Is there a complete gap above band 1 of a square lattice with plane group p4?

An atom in the infinite continuum has H = −∇² + V with

V = 0.6 (cos x + cos y) + 0.3 [cos(2x − y) + cos(x + 2y)] − 0.5 cos 2x cos 2y.

Lengths are in units of a/2π and energies of (2πħ/a)²/2m, for a square of side a. Reciprocal vectors G = (h, j) have integer entries, and |G|² = h² + j². Bound Δ = min E₂(k) − max E₁(k), over the whole Brillouin zone of the primitive cell.

Bounds are rounded outwards (lower ones down, upper ones up), and squared distances are rounded up. Percentages and bounds on Δ come from the printed numbers, unless marked “before rounding” or “by slope”.

Term by term, V ≥ v = −(0.6×2 + 0.3×2 + 0.5×1) = −2.3. Treated as separate oscillators (uncertified), the wells give Δ ≈ 0.73.

well at (in units of π) | per primitive cell | V | curvatures κ | quanta √(2κ) | lowest level
(1, 1) | 1 | −2.30 | 4.10, 4.10 | 2.86, 2.86 | 0.56
(0.62, 0.46) | 4 | −0.69 | 1.43, 2.56 | 1.69, 2.26 | 1.29
(0, 1) | 2 | −0.50 | 0.763, 3.24 | 1.24, 2.55 | 1.40

Symmetry and time reversal leave 1/4 of the zone, a triangle with corners Γ = (0, 0), M = (1/2, 1/2) and M′ = (1/2, −1/2), where |k|² ≤ 1/2. Plane waves up to a cutoff give upper bounds. On the rest H(k) ≥ d(G) = (|G| − |k|max)² − 2.3. If every d exceeds 0.9, subtracting Σ V|G⟩⟨G|V/(d − 0.9) over them (Schur) gives a lower matrix, whose levels below 0.9 are lower bounds at every k. Where a coarse search puts the edges, the two matrices give:

G² up to | waves | least d | E₁ at M | E₂ at X = (1/2, 0)
2 | 9 | (√4 − 0.707)² − 2.3 ≈ −0.6 | ≤ −0.172, no lower bound | ≤ 0.384, no lower bound
5 | 21 | (√8 − 0.707)² − 2.3 ≈ 2.2 | [−0.353, −0.262] | [0.318, 0.356]
13 | 45 | (√16 − 0.707)² − 2.3 ≈ 8.5 | [−0.2881, −0.2866] | [0.34615, 0.34644]
29 | 97 | (√32 − 0.707)² − 2.3 ≈ 22.2 | [−0.287610, −0.287603] | [0.346251, 0.346254]

With 97 waves, the symmetry points and corners show that Δ ≤ 0.347 + 0.288 = 0.635:

k | levels for V = 0 | E₁ | E₂
Γ | 0, 1 (×4) | [−0.394, −0.393] | [0.782, 0.783]
X = (1/2, 0) | 1/4 (×2) | [−0.340, −0.339] | [0.346, 0.347]
M | 1/2 (×4) | [−0.288, −0.287] | [0.426, 0.427]

In between, use that H(k) − |k|² is affine in k. Cut the domain into six cells and freeze the lowest state of each centre. Its energy is at least E₁ and convex in k, so the corners prove E₁ ≤ −0.238:

corners | top Ritz value there
Γ, (1/4, 1/4), (1/2, 0) | −0.344, −0.325, −0.259
Γ, (1/2, 0), (1/4, −1/4) | −0.344, −0.259, −0.325
(1/4, −1/4), (1/2, −1/4), M′ | −0.299, −0.297, −0.238
(1/4, −1/4), (1/2, 0), (1/2, −1/4) | −0.302, −0.310, −0.299
(1/4, 1/4), (1/2, 1/4), (1/2, 0) | −0.302, −0.299, −0.310
(1/4, 1/4), M, (1/2, 1/4) | −0.299, −0.238, −0.297

For E₂, cut the domain afresh, and in each cell add to the lower matrix a large multiple of the projector on the centre's lowest state. That has rank one, so the least eigenvalue μ is still at most E₂. For any point c, μ − |k − c|² is concave in k, so its least value at the corners bounds the whole cell. With rounded entries this gives E₂ ≥ 0.277:

corners | μ there | c | squared distance to c | least difference
Γ, (1/4, 0), (1/4, −1/4) | 0.781, 0.485, 0.488 | (0.25, −0.12) | 0.077, 0.015, 0.017 | 0.470
Γ, (1/4, 1/4), (1/4, 0) | 0.781, 0.489, 0.485 | (0.25, 0.12) | 0.077, 0.017, 0.015 | 0.470
(1/4, −1/4), (1/2, 0), M′ | 0.483, 0.336, 0.350 | (0.5, −0.24) | 0.063, 0.058, 0.068 | 0.278
(1/4, 0), (1/4, 1/4), (1/2, 0) | 0.482, 0.505, 0.309 | (1/2, 0) | 0.063, 0.125, 0 | 0.309
(1/4, 0), (1/2, 0), (1/4, −1/4) | 0.482, 0.310, 0.504 | (1/2, 0) | 0.063, 0, 0.125 | 0.310
(1/4, 1/4), M, (1/2, 0) | 0.482, 0.350, 0.335 | (0.5, 0.24) | 0.063, 0.068, 0.058 | 0.277

Conversely, E₁ ≥ −0.2876092 at M′ and E₂ ≤ 0.3462536 at X = (1/2, 0), so Δ ≤ 0.6338628. The slack is the distance to that, as a share of its size. Now bisect the worst cell repeatedly, each half keeping its parent's bound if that is better. Here the corner values and distances aren't rounded. For comparison, the last column uses only that √(E + 2.3) has slope at most 1 in k, with at least as many cells.

cells | max E₁ ≤ | min E₂ ≥ | Δ ≥ | slack | time | Δ ≥, by slope
1 + 1 | −0.050 | 0.000 | 0.050 | 92% | 11 ms | −2.439
6 + 6 | −0.238 | 0.280 | 0.518 | 18% | 73 ms | −0.755
24 + 24 | −0.2873 | 0.3447 | 0.6320 | 0.29% | 0.3 s | −0.028
100 + 100 | −0.2876031 | 0.3462519 | 0.6338550 | 0.0012% | 1.2 s | 0.369

So 0.6338550 ≤ Δ ≤ 0.6338628, and the gap is complete. Before rounding, the cutoff's uncertainty in the two levels behind the upper bound makes up nearly all of this interval. Discarding the cells whose bounds rule them out puts the maximum within 0.0079 of M′ and the minimum within 0.0028 of X = (1/2, 0), up to symmetry, so the gap is indirect. The oscillator estimate is about 1.2 times the gap.

The same proof at other depths gives:

V scaled by | max E₁ | min E₂ | Δ
0.25 | [0.338, 0.339] | [0.307, 0.311] | [−0.032, −0.027]
0.5 | [0.153, 0.154] | [0.341, 0.344] | [0.187, 0.191]
0.75 | [−0.056, −0.055] | [0.353, 0.354] | [0.408, 0.410]
1 | [−0.2876092, −0.2876031] | [0.3462519, 0.3462536] | [0.6338550, 0.6338628]

The gap opens between 0.25 and 0.5 times this depth.